Four charged spinless bosons on a sphere around a monopole

Four charged spinless bosons move on a continuous sphere of radius R = 1.5 bohr, pierced evenly by four flux quanta (all Landau levels, no Zeeman term). In units of R and ħ²/mR², and with kinetic momenta π, H = Σ½πᵢ² + ΣV over six pairs, with V = 1.5/r along the chord r. E is the lowest level with L = 5.

Bounds are rounded outwards (lower ones down, upper ones up). Gaps come from the printed numbers.

Shells l = 2, 3, 4, 5, … have energies 1, 4, 8, 13, … This symmetry first occurs in the configuration (2)⁴, and has 1, 4, 5, 4, 6, 13, 6, … multiplets at kinetic energies 4, 7, 10, 11, 13, 14, 16, … So r ≤ 2 gives E ≥ 4 + 6 × 0.75 = 8.5.

In Legendre polynomials 1/r = ΣPₖ and r = 4/3 − (4/5)P₁ − (4/21)P₂ − (4/45)P₃ − (4/77)P₄ − … By exchange symmetry and angular momentum J, that state and the first of some other symmetries have these numbers of pairs.
pair | J | ⟨1/r⟩ = ⟨P₀⟩ + ⟨P₁⟩ + … | ⟨r⟩ | L = 5 | L = 6 | L = 8 | L = 0
(2)², symmetric | 0 | 1 − 2/3 + 2/7 − 1/14 + 1/126 = 5/9 | 20/11 | 0 | 0 | 0 | 14/5
(2)², symmetric | 2 | 1 − 1/3 − 3/49 + 2/49 + 1/441 = 286/441 | 2600/1617 | 3 | 15/7 | 0 | 8/7
(2)², symmetric | 4 | 1 + 4/9 + 4/49 + 1/196 + 1/15876 ≈ 1.5312 | 0.96177 | 3 | 27/7 | 6 | 72/35
For L = 5, first order is 4 + 1.5 × (1.9456 + 4.5936), so E ≤ 13.809. Bazley's V ≥ Π(ΠV⁻¹Π)⁻¹Π, with Π projecting on this configuration, puts 1/⟨r⟩ for ⟨1/r⟩, giving 4 + 1.5 × (1.8658 + 3.1192) ≈ 11.478, but the untouched levels start at 7, so only that much is proved.

Projecting V + c on all products under a kinetic cut leaves the others above cut − 6c. For example 1/(V + 3.1) ≈ 0.228 − 0.0509P₁ − 0.0327P₂ − 0.0229P₃ − … Against Rayleigh–Ritz there, relative to the Coulomb shift 8.40:
cut | multiplets | c | lower | upper | gap | time
10 | 5 | 0 | 10.000 | 12.715 | 32% | 20 ms
14 | 20 | 0.2 | 12.027 | 12.539 | 6.1% | 80 ms
19 | 60 | 1.1 | 12.168 | 12.438 | 3.2% | 0.18 s
25 | 143 | 2.1 | 12.220 | 12.411 | 2.3% | 0.53 s
31 | 297 | 3.1 | 12.248 | 12.399 | 1.8% | 9.3 s (with set-up for all rows)
At the last cut c = 0 would give 12.198. Altogether 12.248 ≤ E ≤ 12.399. In the trial state's main configurations, the projected (and trial) state has weight 0.804 (0.769) in (2)⁴, 0.176 (0.200) in (2)³(3), 0.010 (0.013) in (2)²(3)², 0.003 (0.006) in (2)²(3)(4) and 0.003 (0.004) in (2)³(4), and its pairs average P₁ ≈ −0.076 (−0.084), P₂ ≈ −0.064 (−0.072) and P₃ ≈ 0.003 (−0.001).

The same method encloses those other symmetries' lowest levels.
symmetry | first in | first order | lowest level | against E
L = 6 | (2)⁴ | 4 + 1.5 × (1.3897 + 5.9061) ≈ 14.944 | [13.00, 13.26] | 0.601 to 1.012 above
L = 8 | (2)⁴ | 4 + 1.5 × (9.1872) ≈ 17.781 | [14.28, 14.55] | 1.881 to 2.302 above
L = 0 | (2)⁴ | 4 + 1.5 × (1.5556 + 0.7412 + 3.1499) ≈ 12.170 | [11.27, 11.46] | 0.788 to 1.129 below